Density-matrix bounds for HNPNH as its P–N bonds stretch, (9e, 8o)

The model geometry is planar C2v, with these bond lengths in Å: each P–N 1.56; N1–H1, N2–H2 1.01. Angles: N2–P–N1 120°, H1–N1–P 120°. Dihedral: N2–P–N1–H1 180°. From there P–N1 and P–N2 are set to r = 1.56, 1.9, 2.3, 2.7, 3.1 and 3.9 Å, the pieces moving rigidly. At each point H is the Coulomb Hamiltonian of 9 electrons in the 8 natural orbitals of a ²A₂ CASSCF/cc-pVDZ solution, with 11 inner orbitals (6 a₁, 1 b₁, 4 b₂) kept full. This finite model is defined by its integrals in double precision, and its lower bounds say nothing about the continuum.

Orbitals at 1.56 Å (C2v labels; main atomic weights):
1 (a₁): σ(P–N); P 3s 68%, N 2p 20%
2 (b₂): σ(P–N); N 2p 56%, P 3p 30%
3 (a₁): σ(P–N); N 2p 48%, P 3p 38%
4 (b₁): π(P–N); N 2p 53%, P 3p 45%
5 (a₂): nonbonding π; N 2p 98%
6 (b₁): π*(P–N); P 3p 54%, N 2p 46%
7 (a₁): σ*(P–N); P 3p 34%, P 3s 19%, N 2p 18%, non-valence 10%
8 (b₂): σ*(P–N); P 3p 62%, N 2p 21%

E(r) is H's lowest doublet eigenvalue, in millihartree (mEh) from −450.668 hartree. The correlation energy will mean its depth below Φ, the high-spin determinant of these orbitals with most weight in that state. How do the lower bounds hold up along this path, and what do they prove about its shape?

Energy bounds are rounded outwards (lower ones down, upper ones up). The gaps and percentages that follow come from the printed numbers.

⟨H⟩ is linear in the one- and two-electron density matrices (the moments), so its minimum under conditions that every state obeys is a lower bound, here certified in interval arithmetic. The minimizing moments are called the optimum. With annihilators a, occupations n = a†a and their total N, ⟨B†B⟩ ≥ 0 for any linear combination B of monomials aa (D), a†a† (Q) or a†a (G). For aaa (T1) or a†aa (T2), the three-electron terms cancel in ⟨B†B + BB†⟩ ≥ 0. With S_z = S = 1/2, the sum rules are ⟨X(N↑ − 5)⟩ = ⟨X(N↓ − 4)⟩ = ⟨XS₊⟩ = 0 for X = 1 or a†a.

Full CI gives the trial state Ψ (²A₂), which is numerically exact, so the gaps below are the lower bounds' own slack.
r | natural occupations | weight of Φ | correlation energy | E ≤
1.56 Å | 1.99 1.98 1.98 1.90 1.00 0.10 0.02 0.02 | 0.90 | 110 | −110.079
1.9 Å | 1.99 1.95 1.93 1.78 1.00 0.23 0.06 0.05 | 0.78 | 174 | −78.671
2.3 Å | 1.99 1.82 1.69 1.50 1.00 0.50 0.31 0.19 | 0.49 | 293 | 13.19
2.7 Å | 2.00 1.52 1.28 1.20 1.00 0.80 0.72 0.48 | 0.18 | 450 | 37.989
3.1 Å | 2.00 1.29 1.13 1.08 1.00 0.92 0.87 0.71 | 0.09 | 574 | 39.899
3.9 Å | 2.00 1.09 1.04 1.02 1.00 0.98 0.96 0.91 | 0.05 | 722 | 40.009
At 2.3 Å, 2.7 Å, 3.1 Å and 3.9 Å, Φ is a poor reference. It may lie well above the Hartree–Fock determinant, which would make the relative gaps there look smaller.

Lower bounds, with each gap as a share of the correlation energy:
r | DQ | DQG | DQG+T1 | DQG+T1+T2
1.56 Å | −452 (311%) | −125.55 (14%) | −116.62 (5.9%) | −110.573 (0.45%)
1.9 Å | −826 (429%) | −99.3 (12%) | −88.50 (5.6%) | −80.085 (0.81%)
2.3 Å | −1166 (402%) | −11.6 (8.5%) | −0.04 (4.5%) | 9.84 (1.1%)
2.7 Å | −1266 (290%) | 24.43 (3.0%) | 32.75 (1.2%) | 36.697 (0.29%)
3.1 Å | −1304 (234%) | 34.82 (0.88%) | 38.817 (0.19%) | 39.705 (0.034%)
3.9 Å | −1359 (194%) | 39.513 (0.069%) | 39.949 (0.0083%) | 40.004 (0.00069%)
mean seconds | 0.2 | 0.4 | 0.9 | 6.7

Next is the DQG optimum, uncertified. An eigenvalue is the least value of a condition's mean square over B with coefficients of norm 1 (– if above −10⁻⁵). At 2.3 Å, 2.7 Å, 3.1 Å and 3.9 Å another doublet is so close that the optimum may resemble a mixture of states.
r | DQG gap | largest difference from Ψ's occupations | T1 eigenvalue | T2 eigenvalue | gap closed by T1
1.56 Å | 15.471 | 0.043 | −0.0098 | −0.015 | 58%
1.9 Å | 20.629 | 0.037 | −0.016 | −0.025 | 52%
2.3 Å | 24.79 | 0.068 | −0.040 | −0.057 | 47%
2.7 Å | 13.559 | 0.064 | −0.067 | −0.10 | 61%
3.1 Å | 5.079 | 0.068 | −0.095 | −0.15 | 79%
3.9 Å | 0.496 | 0.025 | −0.092 | −0.17 | 88%

At 1.56 Å, Ψ has the leading weights |22221000⟩ 0.896, |22211100⟩ 0.054, |22201200⟩ 0.014 (digits are occupations of that point's natural orbitals, in order). The DQG optimum violates T1, for example on orbitals 4 [π(P–N)], 5 [nonbonding π] and 6 [π*(P–N)]. For B = a₆↓a₅↓a₄↓ (braces are anticommutators), {B†, B} = n₄↓n₅↓n₆↓ + (1−n₄↓)(1−n₅↓)(1−n₆↓) = 1 − n₄↓ − n₅↓ − n₆↓ + n₄↓n₅↓ + n₄↓n₆↓ + n₅↓n₆↓ has the mean 0.001 in Ψ, but −0.006 in that optimum. Alone, this inequality gives E ≥ −125.33, closing 1.4% of the gap.

That optimum also violates T2, for example on orbitals 4 [π(P–N)], 5 [nonbonding π] and 6 [π*(P–N)]. Take B₁ = a†₅↑a₆↓a₅↓ and B₂ = a†₆↑a₆↓a₄↓.
rounded mean of | Ψ | DQG
{B₁†, B₁} = (1−n₅↑)n₅↓n₆↓ + n₅↑(1−n₅↓)(1−n₆↓) = n₅↑ − n₅↑n₅↓ − n₅↑n₆↓ + n₅↓n₆↓ | 0.920 | 0.887
{B₂†, B₂} = n₄↓(1−n₆↑)n₆↓ + (1−n₄↓)n₆↑(1−n₆↓) | 0.039 | 0.034
{B₁†, B₂} = −[n₆↓ + (1−n₆↓)]a†₅↓a†₆↑a₅↑a₄↓ = −a†₅↓a†₆↑a₅↑a₄↓ | 0.183 | 0.181
In the last column the cross term's size exceeds the Cauchy–Schwarz limit √(0.887×0.034) = 0.174. For B = B₁ − 5B₂, ⟨B†B + BB†⟩ = 0.887 + 25×0.034 − 10×0.181 = −0.073, against 0.065 in Ψ. Alone, this 2×2 block gives E ≥ −125.53, closing 0.1% of the gap.

At 2.3 Å, where the DQG gap is largest in mEh, Ψ has the leading weights |22221000⟩ 0.487, |22211100⟩ 0.131, |22201200⟩ 0.087. The DQG optimum violates T1, for example on orbitals 2, 3 [σ(P–N)] and 7, 8 [σ*(P–N)]. Take B₁ = a₈↓a₃↓a₂↓ and B₂ = a₈↓a₇↓a₂↓.
rounded mean of | Ψ | DQG
{B₁†, B₁} = n₂↓n₃↓n₈↓ + (1−n₂↓)(1−n₃↓)(1−n₈↓) = 1 − n₂↓ − n₃↓ − n₈↓ + n₂↓n₃↓ + n₂↓n₈↓ + n₃↓n₈↓ | 0.009 | 0.003
{B₂†, B₂} = n₂↓n₇↓n₈↓ + (1−n₂↓)(1−n₇↓)(1−n₈↓) | 0.015 | −0.001
{B₁†, B₂} = [n₂↓n₈↓ − (1−n₂↓)(1−n₈↓)]a†₃↓a₇↓ = −(1 − n₂↓ − n₈↓)a†₃↓a₇↓ | −0.002 | −0.017
The last column's −0.001 for B₂ is already impossible, and the cross term makes it worse. For B = B₁ + B₂, ⟨B†B + BB†⟩ = 0.003 − 0.001 − 2×0.017 = −0.032, against 0.020 in Ψ. Alone, this 2×2 block gives E ≥ −11.4, closing 0.8% of the gap.

That optimum also violates T2, for example on orbitals 2, 3 [σ(P–N)] and 7, 8 [σ*(P–N)]. Take B₁ = a†₂↓a₃↑a₂↑ and B₂ = a†₇↓a₈↑a₂↑.
rounded mean of | Ψ | DQG
{B₁†, B₁} = n₂↑(1−n₂↓)n₃↑ + (1−n₂↑)n₂↓(1−n₃↑) = n₂↓ − n₂↑n₂↓ + n₂↑n₃↑ − n₂↓n₃↑ | 0.027 | 0.005
{B₂†, B₂} = n₂↑(1−n₇↓)n₈↑ + (1−n₂↑)n₇↓(1−n₈↑) | 0.033 | 0.000
{B₁†, B₂} = [n₂↑ + (1−n₂↑)]a†₃↑a†₇↓a₈↑a₂↓ = a†₃↑a†₇↓a₈↑a₂↓ | 0.005 | 0.012
In the last column B₂ has a mean square of about zero, which by Cauchy–Schwarz leaves no room for such a cross term. For B = B₁ − B₂, ⟨B†B + BB†⟩ = 0.005 + 0.000 − 2×0.012 = −0.019, against 0.050 in Ψ. Alone, this 2×2 block gains next to nothing.

At 3.9 Å, Ψ has the leading weights |21111111⟩ 0.062, |22111110⟩ 0.060, |21211101⟩ 0.055. The DQG optimum violates T1, for example on orbitals 4 [π(P–N)], 5 [nonbonding π] and 6 [π*(P–N)]. For B = a₆↓a₅↓a₄↓, {B†, B} = n₄↓n₅↓n₆↓ + (1−n₄↓)(1−n₅↓)(1−n₆↓) = 1 − n₄↓ − n₅↓ − n₆↓ + n₄↓n₅↓ + n₄↓n₆↓ + n₅↓n₆↓ has the mean 0.083 in Ψ, but −0.027 in that optimum. Alone, this inequality gains next to nothing.

One point's lower bound and another's upper bound enclose E(3.9 Å) − E(1.56 Å), which the trial energies put at 150.088.
conditions | at least | at most | width over that
DQG | 39.513 − (−110.079) = 149.592 | 40.009 − (−125.55) = 165.559 | 11%
DQG+T1 | 39.949 − (−110.079) = 150.028 | 40.009 − (−116.62) = 156.629 | 4.4%
DQG+T1+T2 | 40.004 − (−110.079) = 150.083 | 40.009 − (−110.573) = 150.582 | 0.33%
DQG proves that 1.56 Å is the lowest of these points in this orbital space, whereas DQ cannot rule out 1.9 Å, 2.3 Å, 2.7 Å, 3.1 Å or 3.9 Å.